Do 3pσ and 3dπ cross in He⁺ beside an antiproton?

An electron in ℝ³ has H = −½Δ − 2/r_A + 1/r_B in atomic units, with A and B fixed R apart. In ξ = (r_A+r_B)/R and η = (r_B−r_A)/R, the level 3pσ has axial angular momentum m = 0, one node in ξ and one node in η, and 3dπ has m = 1, no node in ξ and one node in η (the names are those of the united atom). Are their energies E(R) ever equal?

Bounds are rounded outwards (lower ones down, upper ones up). The column "apart by at least" and the percentage come from the printed bounds.

3pσ starts from charge 1's 3p as −1/18 + 0.009877R². At large R, 3pσ becomes A's n = 3 parabolic state with n₁ = 1, n₂ = 1, at −2/9. There it is about −2/9 + 1/R.
3dπ starts from charge 1's 3d as −1/18 + 0.0007055R². At large R, 3dπ becomes A's n = 3 parabolic state with n₁ = 0, n₂ = 1, at −2/9. There it is about −2/9 + 1/R + 9/(4R²).
These series put 3dπ lower at small R and 3pσ lower at large R.

With E = −2p²/R², 2r_Ar_B(H−E) is the sum of X = −∂(ξ²−1)∂ + m²/(ξ²−1) + p²(ξ²−1) − Rξ on ξ > 1 and Y = −∂(1−η²)∂ + m²/(1−η²) + p²(1−η²) − 3Rη on |η| < 1. 3dπ pairs X's lowest eigenvalue α with Y's second β, and 3pσ the second with the second. As α + β grows with p and vanishes at the level, a level is above a trial energy exactly when its α + β > 0 there. On Laguerre and Legendre series, X and Y are diagonal plus a sum of squares. Dropping the squares beyond a cut gives exact floors under α and β, and zeroing the coefficients beyond it gives ceilings.
At R = 2 and p = 0.325, 3dπ has α ≤ −6.49 and β ≤ 6.23, so α + β ≤ −0.26; 3pσ has α ≥ −2.57 and β ≥ 2.66, so α + β ≥ 0.09. So 3dπ < −2(0.325/2)² < 3pσ.
At R = 3 and p = 0.51, 3dπ has α ≥ −5.95 and β ≥ 6.17, so α + β ≥ 0.22; 3pσ has α ≤ −2.44 and β ≤ 2.21, so α + β ≤ −0.23. So 3pσ < −2(0.51/3)² < 3dπ.
Hence they cross between 2 and 3. At 3, cuts at N Laguerre and L Legendre terms give:
N | L | 3pσ | 3dπ | apart by at least | time
3 | 3 | [−0.0902, −0.0479] | [−0.0789, −0.0531] | overlap | 6 ms
3 | 5 | [−0.0621, −0.0610] | [−0.0562, −0.0560] | 0.0048 | 5 ms
3 | 7 | [−0.06116, −0.06111] | [−0.05607, −0.05605] | 0.00504 | 7 ms

Bisecting [2, 3], with cuts that enclose each level to 1/30 of their difference before rounding:
R | 3dπ | 3pσ | lower | N, L (each the larger of the two levels')
2.5 | [−0.05511, −0.05510] | [−0.05546, −0.05544] | 3pσ | 4, 6
2.2 | [−0.0549, −0.0547] | [−0.0530, −0.0529] | 3dπ | 4, 6
2.4 | [−0.05499, −0.05496] | [−0.05453, −0.05451] | 3dπ | 4, 6
2.45 | [−0.055039, −0.055036] | [−0.054971, −0.054969] | 3dπ | 4, 7
2.48 | [−0.05508, −0.05507] | [−0.05526, −0.05525] | 3pσ | 4, 7
2.46 | [−0.055051, −0.055049] | [−0.055064, −0.055063] | 3pσ | 5, 7
2.455 | [−0.055045, −0.055043] | [−0.055017, −0.055016] | 3dπ | 5, 7
A crossing lies in [2.455, 2.46], a range of 0.20%. The product RE falls as R grows, by the virial theorem, so the energy there is between 2.46×(−0.055051)/2.455 ≥ −0.05517 and 2.455×(−0.055043)/2.46 ≤ −0.05493, using long cuts for 3dπ's floor at 2.46 and its ceiling at 2.455.

There, uncertified, 3dπ has kinetic energy 0.0582, ⟨ξ⟩ = 6.22 and ⟨η⟩ = 0.05 in its eigenfunctions of X and Y, and 3pσ has 0.0781, 3.76 and 0.19, so the slopes differ by 0.0199/2.46 ≈ 0.0081.

Since RE falls, on a stretch [x, y] the difference 3dπ − 3pσ is at least (y × 3dπ's floor at y − x × 3pσ's ceiling at x)/y:
on [5.3, 6], (5.3×0.09 − 6×0.075)/6 ≥ 0.00450;
on [4.68, 5.3], (4.68×0.083 − 5.3×0.069)/5.3 ≥ 0.00429;
on [4.17, 4.68], (4.17×0.076 − 4.68×0.064)/4.68 ≥ 0.00371;
on [3.76, 4.17], (3.76×0.071 − 4.17×0.061)/4.17 ≥ 0.00301;
on [3.45, 3.76], (3.45×0.067 − 3.76×0.059)/3.76 ≥ 0.00247;
on [3.22, 3.45], (3.22×0.064 − 3.45×0.0575)/3.45 ≥ 0.00223;
on [3.05, 3.22], (3.05×0.0617 − 3.22×0.0567)/3.22 ≥ 0.00174;
on [3, 3.05], (3×0.0611 − 3.05×0.0562)/3.05 ≥ 0.00389.
That excludes a crossing from 3 to 6.